Thermal correlation of the spin-½ XY antiferromagnet on the square-kagome lattice at T = 8

The infinite square-kagome lattice has sites A to F in each cell (x,y). The bonds are A–B, A–C, A–D, A–F(0,−1), B–C(1,0), B–E, B–F(0,−1), C–D, C–E(−1,0), D–E, D–F, E–F and their translates, where a bare letter means cell 0. Each site has Pauli matrices X, Y, Z, and H is the sum of XᵢXⱼ + YᵢYⱼ over bonds. Bound ⟨X₁X₂⟩, where spin 1 is on A and spin 2 is on B, in any equilibrium state at temperature T = 8 that has all of H's symmetries.

Bounds are rounded outwards (lower ones down, upper ones up), unless marked "about". Gaps come from the printed numbers.

In equilibrium no local operator a can lower the free energy, which gives the energy–entropy balance ⟨a†[H,a]⟩/T ≥ ⟨a†a⟩ ln(⟨a†a⟩/⟨aa†⟩). The right side is convex, and so at least its tangent (1 + t)⟨a†a⟩ − c⟨aa†⟩ whenever c ≥ eᵗ.

Number the nearby sites 3 = C, 4 = D, 5 = F(0,−1), 6 = C(1,0), 7 = E. Then [H, X₁] = −2iZ₁Y₂ − 2iZ₁Y₃ − 2iZ₁Y₄ − 2iZ₁Y₅ and [H, Z₁] = −2iY₁X₂ + 2iX₁Y₂ − 2iY₁X₃ + 2iX₁Y₃ − 2iY₁X₄ + 2iX₁Y₄ − 2iY₁X₅ + 2iX₁Y₅, and so on. Symmetry, with complex conjugation, reduces the averages needed below to m₁ = ⟨X₁X₂⟩, m₂ = ⟨Z₁Z₂⟩, m₃ = ⟨X₁X₃⟩, m₄ = ⟨X₂X₃⟩ and m₅ = ⟨X₂X₄⟩. Each inequality is scaled to whole numbers.

For a lower bound:
a = X₂ + X₁ + iY₁Z₂ + iZ₁Y₂ has ⟨a†a⟩ = 4 + 8m₁ − 4m₂, ⟨aa†⟩ = 4 + 4m₂ and ⟨a†[H,a]⟩ = −8 − 32m₁ + 8m₂ − 48m₃ − 16m₄ − 16m₅, and with t = −1/4, c = 11/14 gives −3 − 35m₁ + 25m₂ − 21m₃ − 7m₄ − 7m₅ ≥ 0.
a = Z₂ − iX₁Y₂ + iY₁X₂ − Z₁ has ⟨a†a⟩ = 4 − 8m₁ − 4m₂, ⟨aa†⟩ = 4 + 8m₁ − 4m₂ and ⟨a†[H,a]⟩ = 16 − 48m₁ − 16m₂ − 16m₃ + 16m₄ + 16m₅, and with t = 1, c = 11/4 gives 5 + 32m₁ − 5m₂ − 2m₃ + 2m₄ + 2m₅ ≥ 0.
The positive operator (1 + X₂X₅)(1 + X₁X₅) gives 1 + m₁ + 2m₃ ≥ 0.
Added with weights 1, 5, 15, these make 37 + 140m₁ − m₃ + 3m₄ + 3m₅ ≥ 0. As no m exceeds 1 in size, m₁ ≥ −11/35, about −0.314.

For an upper bound:
a = X₁X₂ + Y₁Y₂ + Z₁Z₂ has ⟨a†a⟩ = 3 − 4m₁ − 2m₂, ⟨aa†⟩ = 3 − 4m₁ − 2m₂ and ⟨a†[H,a]⟩ = −16m₁ − 16m₃ + 16m₄ + 16m₅, and with t = 0, c = 1 gives −m₁ − m₃ + m₄ + m₅ ≥ 0.
a = X₂ − X₁ + iY₁Z₂ − iZ₁Y₂ has ⟨a†a⟩ = 4 + 4m₂, ⟨aa†⟩ = 4 − 8m₁ − 4m₂ and ⟨a†[H,a]⟩ = −8 − 16m₁ − 8m₂ − 32m₃, and with t = 1/4, c = 9/7 gives −3 − 43m₁ − 39m₂ − 14m₃ ≥ 0.
a = Z₂ + iX₁Y₂ − iY₁X₂ − Z₁ has ⟨a†a⟩ = 4 + 8m₁ − 4m₂, ⟨aa†⟩ = 4 − 8m₁ − 4m₂ and ⟨a†[H,a]⟩ = −16 − 48m₁ + 16m₂ − 48m₃ − 16m₄ − 16m₅, and with t = 1/4, c = 9/7 gives −13 − 184m₁ + 13m₂ − 42m₃ − 14m₄ − 14m₅ ≥ 0.
The positive operator (1 + X₂X₅)(1 + X₁X₅) gives 1 + m₁ + 2m₃ ≥ 0.
Added with weights 40, 1, 3, 87, these make 45 − 548m₁ − 6m₃ − 2m₄ − 2m₅ ≥ 0. As no m exceeds 1 in size, m₁ ≤ 55/548, about 0.100.

Imposing this for every a on k connected sites, at 12 equally spaced t up to ±0.6875, with stationarity and positive density matrices on k + 1 sites, is a semidefinite program. Gaps are relative to the size of a 14-site cluster's uncertified −0.11.
k | shapes of k sites | unknown averages | m₁ ≥ | m₁ ≤ | gap | time
1 | 2 | 4 | −1.000 | 1.000 | 1818% | 0.2 s
2 | 2 | 14 | −0.275 | −0.015 | 236% | 0.3 s
3 | 6 | 127 | −0.165 | −0.057 | 98% | 5 s

At k = 3, the range is [−0.708, 0.708] without the balance inequalities, [−0.340, −0.043] with only the negative t, [−0.166, −0.051] with only the positive t, and [−0.170, −0.056] with four t up to ±0.5625. Leaving out stationarity changes neither end by as much as 0.001. At other temperatures, with the t spaced to suit, it is [−0.034, −0.027] at T = 32, [−0.073, −0.045] at T = 16, [−0.364, −0.017] at T = 4 and [−0.584, 0.086] at T = 2.